Positive kernels for the spin-½ chain with Ising couplings 4/(r + 1)², a transverse field and short-range Ising bonds

Each site n ∈ ℤ has a spin Sₙ of length ½ (ħ = 1), and

H = Σₙ Σᵣ J(r) SˣₙSˣₙ₊ᵣ + Σₙ [−0.5 (Sᶻₙ + SˣₙSˣₙ₊₁)],

with J(r) = 4/(r + 1)² for every r ≥ 1. Bound the ground-state energy per site, e, with no cut-off on the range.

Bounds are rounded outwards (lower ones down, upper ones up), and each term of a lower bound, such as the self-energy, is rounded down. Gaps and percentages come from the printed numbers.

For a block of ℓ adjacent spins with total spin T, let Q(ℓ) = (Tˣ)² ≥ 0. Summed over positions, it holds each pair at distance r < ℓ with weight 2(ℓ − r), and each (Sˣₙ)² with weight ℓ. Since J = 1, 4/9, 1/4, 4/25, 1/9, 4/49, … is convex, the numbers a(ℓ) = [J(ℓ − 1) − 2J(ℓ) + J(ℓ + 1)]/2 are positive: a(4) = 37/1800, a(5) ≈ 0.00971, a(6) ≈ 0.00517, a(7) ≈ 0.00301, …. Per site, the sum of a(ℓ)Q(ℓ) over ℓ ≥ 4 is ½G(0) (Sˣₙ)² + Σᵣ G(r) SˣₙSˣₙ₊ᵣ, where G equals J for r ≥ 3 and continues inwards along a straight line, G(2) = 17/50, G(1) = 43/100 and G(0) = 13/25. G is called a positive kernel because this operator is nonnegative. Odd blocks have half-integer spin and Q ≥ 1/4, so it is even at least (1/4)[a(5) + a(7) + …] ≥ 0.0038.

Taking that operator out of H leaves J − G = 57/100 at r = 1 and 47/450 at r = 2, the short-range terms, and the self-energy −(13/50) (Sˣₙ)² = −13/200. Apart from that constant, this is the sum of the translates of

K = (7/200) (Sˣ₁Sˣ₂ + Sˣ₂Sˣ₃) + (47/450) Sˣ₁Sˣ₃ − (1/6) (Sᶻ₁ + Sᶻ₂ + Sᶻ₃),

and so at least K's lowest level per site. The sectors of K begin at −0.2524 for even parity of the number of steps down from all spins up and −197/1800 ≈ −0.109 for odd. So e ≥ −0.2524 − 0.065 + 0.0038 = −0.3136.

A matrix-product state of bond dimension 24, with blocks of over 49 spins bounded piecewise by Cauchy–Schwarz, gives e ≤ −0.266. It has ⟨Q(4)⟩ = 0.69, ⟨Q(5)⟩ = 0.82, ⟨Q(6)⟩ = 0.94, ⟨Q(7)⟩ = 1.06 and ⟨Q(12)⟩ = 1.67. Its Σ a(ℓ)[⟨Q(ℓ)⟩ − min Q(ℓ)] over 4 ≤ ℓ ≤ 49 is 0.037, which is 78% of the gap from −0.266 down to −0.3136.

Using only blocks with ℓ ≥ 6 gives G(0), …, G(4) ≈ 0.2585, 0.2290, 0.1995, 0.1701, 0.1406, so J − G ≈ 0.7710, 0.2449, 0.0799, 0.0194. Sharing each remaining term unevenly among its copies on five spins gives

K = 0.035 Sˣ₁Sˣ₂ + 0.1005 Sˣ₂Sˣ₃ + 0.1005 Sˣ₃Sˣ₄ + 0.035 Sˣ₄Sˣ₅ + 0.09 Sˣ₁Sˣ₃ + 0.0649 Sˣ₂Sˣ₄ + 0.09 Sˣ₃Sˣ₅ + 0.03995 Sˣ₁Sˣ₄ + 0.03995 Sˣ₂Sˣ₅ + 0.0194 Sˣ₁Sˣ₅ − 0.005 Sᶻ₁ − 0.09 Sᶻ₂ − 0.31 Sᶻ₃ − 0.09 Sᶻ₄ − 0.005 Sᶻ₅.

The sectors of K begin at −0.2582 for even parity and −0.254 for odd. So e ≥ −0.2582 − 0.0324 (self-energy) + 0.0014 (odd blocks) − 0.0001 (rounding of the couplings) = −0.2893.

Below, couplings that fit in a cluster are bounded by minimizing over density matrices with equal left and right marginals. The longer ones are each set to their least value, −0.25 J(r), or absorbed in a kernel that equals J at those distances. It is the straight line, or an optimized one that may hold any squares of weighted sums of 25 adjacent spins and reweight the odd blocks. A gap is the distance to −0.266 as a fraction of |e| ≈ 0.266.

spins | ΣJ beyond the cluster | bond by bond | gap | straight line | gap | optimized | gap | its time
3 | 1.1 | −0.570 | 114% | −0.313 | 18% | −0.304 | 14% | 0.1 s
4 | 0.89 | −0.505 | 90% | −0.297 | 12% | −0.294 | 11% | 0.08 s
5 | 0.73 | −0.461 | 73% | −0.2891 | 8.7% | −0.286 | 7.5% | 0.08 s
6 | 0.61 | −0.430 | 62% | −0.283 | 6.4% | −0.281 | 5.6% | 0.1 s
7 | 0.53 | −0.408 | 53% | −0.280 | 5.3% | −0.278 | 4.5% | 0.9 s

Altogether −0.278 ≤ e ≤ −0.266. The lower bound comes from the table's optimized entry for seven spins, by a separate certificate that is not printed. On seven spins the optimized kernel leaves a gap of 0.012, 12 times smaller than the 0.142 from bounding far bonds one by one. The kernels there, and the uncertified means of SˣₙSˣₙ₊ᵣ, are:

r | J | straight-line G | optimized G | mean with the optimized G | in the trial state
0 | – | 0.154 | 0.117 | – | –
1 | 1.0 | 0.141 | 0.105 | −0.027 | −0.030
2 | 0.44 | 0.128 | 0.094 | −0.027 | −0.029
3 | 0.25 | 0.115 | 0.086 | −0.002 | −0.004
4 | 0.16 | 0.102 | 0.082 | −0.002 | 0.001
5 | 0.11 | 0.089 | 0.076 | −0.027 | −0.0004
6 | 0.082 | 0.076 | 0.070 | −0.027 | −0.001